Consistent marginals for the spin-1 XYZ bond-alternating chain with a staggered field along x

Each cell n ∈ ℤ has spins aₙ and bₙ of length 1 (ħ = 1), and

H = Σₙ [−aˣₙbˣₙ − 0.5 (aʸₙbʸₙ + bˣₙ) + 0.5 (aᶻₙbᶻₙ + bˣₙaˣₙ₊₁ + aˣₙ) + 0.25 bʸₙaʸₙ₊₁ − 0.25 bᶻₙaᶻₙ₊₁].

Bound the ground-state energy per cell, e, by requiring a cluster's density matrix to look translation invariant.

Gaps and percentages come from the printed, rounded numbers, unless stated otherwise.

On the consecutive sites a₁, b₁, a₂, sharing each term equally among its copies gives

K = −aˣ₁bˣ₁ − (1/2) (aʸ₁bʸ₁ + bˣ₁) + (1/2) (aᶻ₁bᶻ₁ + bˣ₁aˣ₂) + (1/4) (bʸ₁aʸ₂ + aˣ₁ + aˣ₂) − (1/4) bᶻ₁aᶻ₂,

whose translates add up to H. The lowest of the 27 levels of K is −2.1476. So e ≥ −2.148 (bounds are verified and rounded outwards). Averaged over translations, the true state has the same reduced density matrix (marginal) on a₁ and a₂, and minimizing ⟨K⟩ under that condition raises the bound to −1.654. To see what matters, each row below requires one more operator to have the same mean on all its copies in the cluster. Each was picked for its gain and simplicity, from up to 13 tried at that step.

operator | copies' means in the previous optimal density matrix | e ≥ | part of the full gain so far
aˣₙ | 0.90, −1.00 | −1.680 | 95%
(aˣₙ)² | 0.88, 0.99 | −1.654 | 100%

The multipliers of these conditions add terms that cancel between translates. Rounded, they give the certificate

K′ = −aˣ₁bˣ₁ − 0.5 aʸ₁bʸ₁ + 0.5 aᶻ₁bᶻ₁ + 0.5 bˣ₁aˣ₂ + 0.25 bʸ₁aʸ₂ − 0.25 bᶻ₁aᶻ₂ + 0.5 aˣ₁ − 0.5 bˣ₁ − 0.25 (aˣ₁)² + 0.25 (aˣ₂)².

The lowest of the 27 levels of K′ is −1.6598. So e ≥ −1.660. The last row's −1.654 uses the multipliers before rounding, in a separate certificate.

On a₁…a₃, equal shares give −1.8344, and equal marginals on a₁b₁a₂ and a₂b₂a₃ give −1.6345.

operator | copies' means in the previous optimal density matrix | e ≥ | part of the full gain so far | lost if only this row is dropped (from unrounded values)
aˣₙ | −0.71, 0.92, −1.00 | −1.6560 | 89% | 78%
bˣₙaˣₙ₊₁ | −0.77, −0.91 | −1.6393 | 98% | 1%
(aˣₙ)² | 0.915, 0.918, 0.989 | −1.6374 | 99% | 0.9%

Rounded, the multipliers of these conditions give

K″ = −0.5 aˣ₁bˣ₁ − 0.5 aˣ₂bˣ₂ − 0.25 aʸ₁bʸ₁ − 0.25 aʸ₂bʸ₂ + 0.25 aᶻ₁bᶻ₁ + 0.25 aᶻ₂bᶻ₂ + 0.35 bˣ₁aˣ₂ + 0.15 bˣ₂aˣ₃ + 0.125 bʸ₁aʸ₂ + 0.125 bʸ₂aʸ₃ − 0.125 bᶻ₁aᶻ₂ − 0.125 bᶻ₂aᶻ₃ + 0.25 aˣ₁ + 0.25 aˣ₂ − 0.25 bˣ₁ − 0.25 bˣ₂ − 0.05 (aˣ₁)² + 0.05 (aˣ₃)².

The lowest of the 243 levels of K″ is −1.6410. So e ≥ −1.6410. The last row's −1.6374 uses the multipliers before rounding, and the full −1.6345 uses all the conditions, in separate certificates.

Matrix-product states of bond dimension χ give e ≤ −1.620 (χ = 2) and −1.6305 (χ = 4 to 32). The best product state found has −1.5000, so the correlation energy is about 0.1305. The table's three lower bounds impose no condition, equal means for the terms of H, and equal marginals. The gap from the third to −1.6305 is given relative to the correlation energy.

best cluster tried of each length | states | no condition | terms of H | marginals | gap | time
a₁b₁a₂ | 27 | −2.148 | −1.680 | −1.654 | 18% | 0.4 s
a₁…b₂ | 81 | −1.652 | −1.652 | −1.651 | 16% | 0.08 s
a₁…a₃ | 243 | −1.8344 | −1.6380 | −1.6345 | 3.1% | 2 s

Hence −1.6345 ≤ e ≤ −1.6305. The lower bound comes from the marginals on a₁…a₃, by a separate certificate that is not printed. On a₁…a₃, operators outside H close 47% of the gap left at −1.6380.

uncertified mean (a selection) | optimum on 3 spins | on 5 | trial state
aˣₙbˣₙ | 0.892 | 0.923 | 0.930
aʸₙbʸₙ | 0.338 | 0.287 | 0.268
aᶻₙbᶻₙ | −0.338 | −0.287 | −0.268
bˣₙaˣₙ₊₁ | −0.783 | −0.832 | −0.852
bʸₙaʸₙ₊₁ | −0.051 | −0.018 | −0.013
bᶻₙaᶻₙ₊₁ | 0.051 | 0.018 | 0.013
aˣₙ | −0.013 | 0.000 | 0.000
bˣₙ | 0.001 | 0.000 | 0.000

The optimum has entropy 1.35 bits on a₁b₁a₂ but 1.37 on a₁, a drop that no translation-invariant state can have. On a₁…a₃ the drop is 0.14 bits.

With coefficient g on O = −aˣₙ + bˣₙ, equal marginals within a₁…a₃ and freshly optimized trial states with χ ≤ 16 give:

g | e ≥ | e ≤ | product state | gap | ⟨O⟩ at the optimum | in the trial state
−0.25 | −1.6345 | −1.6305 | −1.5000 | 3.1% | 0.000 | 0.000
−0.5 | −1.6345 | −1.6305 | −1.5000 | 3.1% | 0.00002 | 0.000
−0.75 | −1.6345 | −1.6305 | −1.5000 | 3.1% | 0.0001 | 0.000
−1 | −1.6979 | −1.6886 | −1.5500 | 6.7% | 0.991 | 1.000
−1.5 | −2.500001 | −2.499999 | −2.500000 | too little correlation energy | 2.000 | 2.000